Temple and Lehmann bounds for an attractive power law in the s wave

In the continuum in three dimensions, H = −∇² + V(r) (ħ = 1, mass ½), with V(r) = −1/r^(1/3). Bound the lowest level E with ℓ = 0, using N-term polynomials in r times r e^(−0.35r) or in r² times r e^(−0.035r²) as reduced radial functions. Errors are relative to the binding energy.

Bounds are rounded outwards (lower ones down, upper ones up), and Temple's parameter ρ is rounded down. Errors and the gap come from the printed numbers.

Temple's bound, E ≥ ⟨H⟩ − σ²/(ρ − ⟨H⟩) with σ² = ⟨H²⟩ − ⟨H⟩², follows from (H − E)(H − ρ) ≥ 0. It needs a ρ above ⟨H⟩ and no higher than the rest of this sector's spectrum. Interval arithmetic shows V ≥ −0.3529 − 1.19/r. That Coulomb potential, a constant plus −b/r with b = 1.19, adds −b²/(2n + 2)² to that constant for n nodes. It therefore has its second level at −0.3529 − (1.19/4)² ≈ −0.4414, so take ρ = −0.442. For reference, node counting gives −0.549744969 < E < −0.549744967. The tables give the N-term Ritz upper bound, that state's variance and Temple bound, and Lehmann's lower bound. Brackets give errors from the middle of the node count's interval.

For u = r e^(−0.35r), Hu/u = 0.7/r − 1/r^(1/3) − 0.1225. ⟨1/r⟩ = 7/20 = 0.35 and ⟨1/r^(1/3)⟩ ≈ 0.667959, so ⟨H⟩ ≈ −0.545459. The square is 0.49/r² − 1.4/r^(4/3) − 0.1715/r + 1/r^(2/3) + 0.245/r^(1/3) + 0.01500625, so ⟨H²⟩ ≈ 0.1200500 − 0.3927601 − 0.0600250 + 0.4693343 + 0.1636500 + 0.0150063 ≈ 0.3152555 and σ² ≈ 0.017730. Temple subtracts 0.017730/0.10346 ≈ 0.1714.
With u normalized and ru added, the matrices of 1, H and H² are S ≈ [[1, 4.28571], [4.28571, 24.4898]], H ≈ [[−0.545459, −2.36961], [−2.36961, −12.3289]] and G ≈ [[0.315255, 1.23906], [1.23906, 6.62977]]. From the unrounded entries, Ritz's equation is λ² + 0.878107λ + 0.181279 ≈ 0. Lehmann's bound, the best Temple bound in the span, is the root below ρ of det(G − ρH − λ(H − ρS)), here λ² − 0.732169λ − 0.722688 ≈ 0.
N | Ritz | its σ² | its Temple bound | Lehmann
1 | −0.5454 (0.79%) | 0.0177 | −0.717 (30%) | −0.717 (30%)
2 | −0.5462 (0.64%) | 0.0114 | −0.656 (19%) | −0.5595 (1.8%)
3 | −0.54919 (0.10%) | 0.00236 | −0.572 (4.0%) | −0.5537 (0.72%)
4 | −0.549703 (0.0076%) | 0.000453 | −0.5540 (0.77%) | −0.5509 (0.21%)
6 | −0.5497431 (0.00034%) | 0.000126 | −0.5510 (0.23%) | −0.55018 (0.079%)
8 | −0.54974400 (0.00018%) | 0.0000843 | −0.55053 (0.14%) | −0.55001 (0.048%)
At N = 8 (80 ms), the Ritz state's innermost 1% of probability carries 98% of σ², and its outermost 1% carries under 1%. The node count's ρ = −0.403 would take Lehmann's bound to −0.54992 (0.032%).

For u = r e^(−0.035r²), Hu/u = −1/r^(1/3) + 0.21 − 0.0049r². ⟨1/r^(1/3)⟩ ≈ 0.6468639 and ⟨r²⟩ = 150/7 ≈ 21.42857, so ⟨H⟩ ≈ −0.5418639. The square is 1/r^(2/3) − 0.42/r^(1/3) + 0.0441 + 0.0098r^(5/3) − 0.002058r² + 0.00002401r⁴, so ⟨H²⟩ ≈ 0.431424 − 0.271683 + 0.044100 + 0.120748 − 0.044100 + 0.018375 ≈ 0.298864 and σ² ≈ 0.005248. Temple subtracts 0.005248/0.09986 ≈ 0.05255.
Adding r²u gives S ≈ [[1, 21.4286], [21.4286, 765.306]], H ≈ [[−0.541864, −11.5712], [−11.5712, −351.779]] and G ≈ [[0.298864, 6.34041], [6.34041, 173.647]]. From the unrounded entries, Ritz's equation is λ² + 0.883833λ + 0.185295 ≈ 0. Lehmann's is λ² + 0.827751λ + 0.138861 ≈ 0.
N | Ritz | its σ² | its Temple bound | Lehmann
1 | −0.5418 (1.4%) | 0.00525 | −0.595 (8.2%) | −0.595 (8.2%)
2 | −0.5418 (1.4%) | 0.00528 | −0.595 (8.2%) | −0.594 (8.1%)
3 | −0.5475 (0.41%) | 0.00321 | −0.578 (5.1%) | −0.573 (4.2%)
4 | −0.54789 (0.34%) | 0.00298 | −0.577 (5.0%) | −0.573 (4.2%)
6 | −0.54895 (0.14%) | 0.00207 | −0.569 (3.5%) | −0.566 (3.0%)
8 | −0.54931 (0.079%) | 0.00157 | −0.564 (2.6%) | −0.563 (2.4%)
At N = 8 (60 ms), the Ritz state's innermost 1% of probability carries 63% of σ², and its outermost 1% carries 2%.

With ρ = −0.442, the tables give at best −0.55001 ≤ E ≤ −0.54974400, a gap of 0.048%.